An image state outside a dielectric in a parallel magnetic field

The image charge is 0.5, so v = 0.125/z. In atomic units H = −½ d²/dz² + V on the continuum z > 0, with a hard wall at 0 and V = −v + 0.00005z², for B = 0.01 and an orbit centred on the wall. Enclose E, the third level.

Bounds are rounded outwards (lower ones down, upper ones up), and coefficients so as to lower each tangent and raise the parabola; even an exact value may get a small safety margin. Gaps and percentages come from the printed numbers.

Since V ≥ −0.125/z, the Coulomb level with two nodes, n = 3, gives E ≥ −0.125²/(2·3²) = −1/1152. V is convex in 1/z, so it lies above its tangent at z = 16, 0.03839 − 0.5347/z. Hence E ≥ 0.03839 − 0.5347²/(2·3²) ≥ 0.0225. V is concave in z², so it lies below the parabola −0.00815 + 0.00005514z² that touches at z = 23. Its frequency is ω = √0.00011028, so E ≤ −0.00815 + 5.5ω ≤ 0.04961.

Some values, each from the unrounded v:
z | V | tangent | parabola
0.6 | −0.208 | −0.853 | −0.00813
2 | −0.0623 | −0.229 | −0.00793
5 | −0.0238 | −0.0686 | −0.00677
10 | −0.00750 | −0.0151 | −0.00264
20 | 0.0138 | 0.0117 | 0.0139
30 | 0.0408 | 0.0206 | 0.0415
50 | 0.123 | 0.0277 | 0.130
100 | 0.499 | 0.0330 | 0.543

Temple's E ≥ ⟨H⟩ − variance/(ρ − ⟨H⟩) needs a floor ρ under all but three levels. The tangent at z = 19, with n = 4, gives 0.05414 − 0.811²/(2·4²) ≥ 0.03358, which is below E. Counting nodes in a staircase below V gives ρ = 0.064.

Lehmann's and Ritz's bounds from z (1 + (α − 0.125)z)exp(−αz), with a geometric sequence of α chosen afresh in each row. The moments (uncertified) are Ritz's, and the variance is that of the mixture with the highest Temple bound. Gaps are relative to the last ⟨v⟩.
functions | first α | ratio | ⟨z⟩ | ⟨v⟩ | variance | lower | upper | gap/⟨v⟩ | seconds, given the α
3 | 0.17 | 1.3 | 19.7 | 0.0183 | 2.7e-4 | 0.022 | 0.053 | 2.7 | 0.02
4 | 0.2 | 1.2 | 23.2 | 0.0110 | 1.8e-4 | 0.036 | 0.048 | 1.1 | 0.02
5 | 0.2 | 1.3 | 22.0 | 0.0112 | 1.1e-4 | 0.0401 | 0.0464 | 0.56 | 0.02
7 | 0.2 | 1.2 | 20.2 | 0.0115 | 2.1e-5 | 0.04338 | 0.04426 | 0.078 | 0.03
10 | 0.1 | 1.2 | 20.3 | 0.0114 | 6.3e-6 | 0.04385 | 0.04411 | 0.023 | 0.03
14 | 0.09 | 1.2 | 20.3 | 0.0113 | 1.7e-6 | 0.044038 | 0.044074 | 0.0032 | 0.05
19 | 0.1 | 1.2 | 20.3 | 0.0113 | 1.2e-7 | 0.0440649 | 0.0440688 | 3.5e-4 | 0.06

So 0.0440649 ≤ E ≤ 0.0440688. Half of the variance comes from z < 37 with three functions, and from z < 35 with 19. Relative to ⟨v⟩, the earlier lower bounds fall short of the best upper one by 398% (Coulomb) and 191% (tangent).

Varying B:
B | tangent | parabola | lower | upper
0.0035 | 0.00598 | 0.01604 | 0.012647 | 0.012652
0.007 | 0.01471 | 0.03399 | 0.029285 | 0.029295
0.01 | 0.0225 | 0.04961 | 0.044064 | 0.044069
0.014 | 0.0332 | 0.07068 | 0.064082 | 0.064146
0.028 | 0.0715 | 0.14503 | 0.135914 | 0.136002